Bounds on the lowest ²Σ⁺ and ⁴Σ⁺ levels of BeLiH⁵⁺ (line with spacings R and 2R, R = 1 bohr)

Three electrons move in the continuum around fixed nuclei: H, Be and Li lie on a line in that order, with spacings R and 2R, where R = 1. In atomic units Ĥ = h₁ + h₂ + h₃ + 1/r₁₂ + 1/r₁₃ + 1/r₂₃, with h = −∇²/2 − 1/r_H − 4/r_Be − 3/r_Li. Energies omit the nuclear repulsion, 4/1 + 12/2 + 3/3 = 11. The point group is C∞v, of whose rotations about the z axis only multiples of 45° are used to sort the states. In each of the sectors ²Σ⁺ (totally symmetric) and ⁴Σ⁺, the levels are E₀ ≤ E₁ ≤ …, with each multiplet counted once. Enclose E₀.

Bounds are rounded outwards (lower ones and ρ down, upper ones up). Percentage gaps come from the printed numbers.

The simplest bound unites the centres. With the hydrogen-like g_A = −∇²/2 − 8/r_A, h = (1/8)g_H + (1/2)g_Be + (3/8)g_Li, so dropping the repulsion and filling each g's shells gives at least −72 for doublets (1s² 2s) and −48 for quartets (1s 2s 2p). The states of h below −2.05 are counted by the eigenvalues above 1 of its Birman–Schwinger kernel. Expanding that in 1518 Sturmians, with a bound on the rest, shows that eigenvalue number 19 is at most 0.954, so there are only 18: 8×σ + 4×π + δ. Gaussian orbitals |i⟩ approximate those, and 2×π + 4×σ more allow for correlation. Bounds on their residuals prove h ≥ Σ eᵢ|i⟩⟨i| − 2.05(1 − P), where P projects on all 26. These are the main ones used below, with their radius about the centre of charge, their mean inverse distance from each kind of centre (which shows where they sit) and their e:

orbital | √⟨r²⟩ | ⟨1/r_H⟩ | ⟨1/r_Be⟩ | ⟨1/r_Li⟩ | e
1σ | 0.764 | 1.01 | 4.00 | 0.50 | −10.504
2σ | 1.43 | 0.34 | 0.53 | 2.94 | −6.874
3σ | 1.40 | 1.34 | 1.13 | 0.60 | −4.620
4σ | 1.46 | 0.83 | 1.18 | 0.67 | −4.178
1π | 1.3 | 0.72 | 1.08 | 0.51 | −4.164
5σ | 2.2 | 0.47 | 0.51 | 0.73 | −2.880
6σ | 2.1 | 0.63 | 0.60 | 0.74 | −2.595
1δ | 2.0 | 0.47 | 0.58 | 0.45 | −2.521

Without repulsion a configuration has its bare energy, the sum of its e. Bazley's projection restores part of the repulsion: by Cauchy–Schwarz, 1/r₁₂ is at least the operator that is (Q r₁₂ Q)⁻¹ on a set Q of orbital pairs and 0 elsewhere. One use of it is to split Ĥ into pairs, as half the sum of hᵢ + hⱼ + 2/rᵢⱼ. Each term is then above −16.358 (³Σ⁺) as a triplet and −16.926 (¹Σ⁺) as a singlet. That gives (3/4)(−16.358 − 16.926) ≥ −24.963 for doublets, which have on average 3/2 pairs of each kind, and (3/2)(−16.358) ≥ −24.537 for quartets, whose three pairs are all triplets. With the three projected repulsions kept together, a state with an electron outside P is only known to lie above the other two electrons' bound plus that electron's −2.05. That is a ceiling on the bounds, at −18.880 − 2.05 = −20.930 for doublets and −16.865 − 2.05 = −18.915 for quartets. With all pairs in Q, the sectors with the lowest bounds are:

sector | lowest configuration | bare | configurations | E₀ ≥
²Σ⁺ | (1σ)² 2σ | −10.504 − 10.504 − 6.874 = −27.882 | 1052 | −24.732
²Π | (1σ)² 1π | −10.504 − 10.504 − 4.164 = −25.172 | 1236 | −21.421
²Δ | (1σ)² 1δ | −10.504 − 10.504 − 2.521 = −23.529 | 649 | ceiling
⁴Σ⁺ | 1σ 2σ 3σ | −10.504 − 6.874 − 4.620 = −21.998 | 415 | −20.097
⁴Π | 1σ 2σ 1π | −10.504 − 6.874 − 4.164 = −21.542 | 564 | −19.646
⁴Δ | 1σ 2σ 1δ | −10.504 − 6.874 − 2.521 = −19.899 | 282 | ceiling

The next bare energies in ²Σ⁺ are (1σ)² 3σ at −25.628, (1σ)² 4σ at −25.186 and 1σ (2σ)² at −24.252. The next bare energies in ⁴Σ⁺ are 1σ 2σ 4σ at −21.556, 1σ 2σ 5σ at −20.258 and 1σ 2σ 6σ at −19.973. With Q limited to pairs of the lowest orbitals (29 s in all), the ceiling and the first two levels' bounds are:

orbitals | ²Σ⁺ ceiling | E₀ ≥ | E₁ ≥ | ⁴Σ⁺ ceiling | E₀ ≥ | E₁ ≥
2 | −21.229 | −25.063 | −23.800 | −18.934 | −21.505 | −21.063
3 | −21.223 | −25.047 | −23.352 | −18.927 | −21.056 | −20.215
4 | −21.157 | −24.975 | −22.000 | −18.924 | −20.198 | −19.797
8 | −21.151 | −24.969 | −21.993 | −18.924 | −20.197 | −19.795
12 | −21.149 | −24.960 | −21.986 | −18.920 | −20.180 | −19.775
18 | −21.126 | −24.935 | −21.928 | −18.919 | −20.153 | −19.743
22 | −21.101 | −24.903 | −21.867 | −18.916 | −20.128 | −19.704
26 | −20.930 | −24.732 | −21.721 | −18.915 | −20.097 | −19.674

For a normalized ψ of K symmetrized correlated Gaussians, λ = ⟨Ĥ⟩ is an upper bound and r = (Ĥ − λ)ψ is the residual. If λ < ρ ≤ E₁, then (Ĥ − E₀)(Ĥ − ρ) ≥ 0, which gives Temple's E₀ ≥ λ − ‖r‖²/(ρ − λ). Even with half its kinetic energy, h is certified to stay above −22. So with T the electrons' kinetic energy and any s > 0, Ĥ + c ≥ (T + s)/2 for c = 66 + s/2. Dividing the product by Ĥ + c discounts the residual's short wavelengths, and gives the weighted bound E₀ ≥ λ − μ(ρ + c)/(ρ − λ) for a certified μ ≥ 2⟨r|(T + s)⁻¹|r⟩. Both norms are rounded up far enough to cover the rounding of λ.

²Σ⁺ has ρ = −21.721, s = 20 and c = 76:

K | λ | ‖r‖² | μ | Temple's bound | weighted bound | seconds
4 | −24.184 | 107 | 0.493 | −67.7 | −35.049 | 0.3
8 | −24.409 | 78.7 | 0.165 | −53.7 | −27.741 | 0.6
16 | −24.480 | 47.5 | 0.0464 | −41.7 | −25.393 | 1.6
32 | −24.498 | 28.0 | 0.0124 | −34.6 | −24.741 | 4.0
64 | −24.5038 | 13.2 | 0.00258 | −29.25 | −24.5542 | 13
128 | −24.50483 | 6.16 | 0.000488 | −26.72 | −24.51435 | 46
256 | −24.50501 | 3.03 | 8.21×10⁻⁵ | −25.60 | −24.50662 | 180

In the last row ρ − λ = 2.78401, so the weighted bound subtracts 8.21×10⁻⁵·54.279/2.78401 ≤ 0.00161.

⁴Σ⁺ has ρ = −19.674, s = 20 and c = 76:

K | λ | ‖r‖² | μ | Temple's bound | weighted bound | seconds
4 | −19.571 | 80.1 | 0.450 | no bound | no bound | 0.3
8 | −19.826 | 72.7 | 0.268 | −498.2 | −119.138 | 0.6
16 | −19.979 | 50.5 | 0.132 | −185.6 | −44.357 | 1.4
32 | −20.039 | 29.0 | 0.0404 | −99.5 | −26.274 | 3.6
64 | −20.059 | 16.8 | 0.00946 | −63.7 | −21.444 | 13
128 | −20.064 | 8.05 | 0.00213 | −40.8 | −20.372 | 45
256 | −20.0648 | 4.27 | 0.000411 | −31.0 | −20.1241 | 180

In the last row ρ − λ = 0.3908, so the weighted bound subtracts 0.000411·56.326/0.3908 ≤ 0.0593.

Here are the lower bounds together. In brackets is each one's gap to the best upper bound, relative to the ionization energy (the ion's ground energy, from a separate trial function, less this level's upper bound: −18.662 + 24.505 = 5.843 for ²Σ⁺) and the mean electron repulsion (1.816 for ⁴Σ⁺).

method | ²Σ⁺ | ⁴Σ⁺
united centres | −72 (813%) | −48 (1538%)
bare | −27.882 (58%) | −21.998 (106%)
pairs | −24.963 (7.8%) | −24.537 (246%)
Bazley, 26 orbitals | −24.732 (3.9%) | −20.097 (1.8%)
Temple | −25.60 (19%) | −31.0 (602%)
weighted | −24.50662 (0.028%) | −20.1241 (3.3%)
E₀ ∈ | [−24.50662, −24.50501] | [−20.097, −20.0648]

⁴Σ⁺ − ²Σ⁺ is in [4.40801, 4.44182], and the first row whose bound on ⁴Σ⁺ proves that order is "bare". Adding 11 for the centres puts ²Σ⁺ above −13.507, at least 4.590 above separated ground-state Be²⁺ + Li²⁺ + H⁺ (at most −(4 − 5/16)² − 9/2 ≤ −18.097, by a screened 1s² trial function). Adding 11 for the centres puts ⁴Σ⁺ above −9.097, at least 3.903 above separated ground-state Be³⁺ + Li²⁺ + H (−8 − 9/2 − 1/2 = −13). The lowest doublet is ²Σ⁺, as the same methods give ²Π ≥ −21.421 and at least −20.930 in every other sector. The lowest quartet is ⁴Σ⁺, as the same methods give ⁴Π ≥ −19.646 and at least −18.915 in every other sector. The last trial functions have these means, which are not bounds (Σ runs over the electrons or their pairs, and equivalent centres are averaged):

state | kinetic energy | r₁₂ | Σ1/rᵢⱼ | Σ1/r_H | Σ1/r_Be | Σ1/r_Li
²Σ⁺ | 18.158 | 1.59 | 3.205 | 2.373 | 7.884 | 3.986
⁴Σ⁺ | 14.839 | 2.06 | 1.816 | 2.902 | 5.535 | 3.893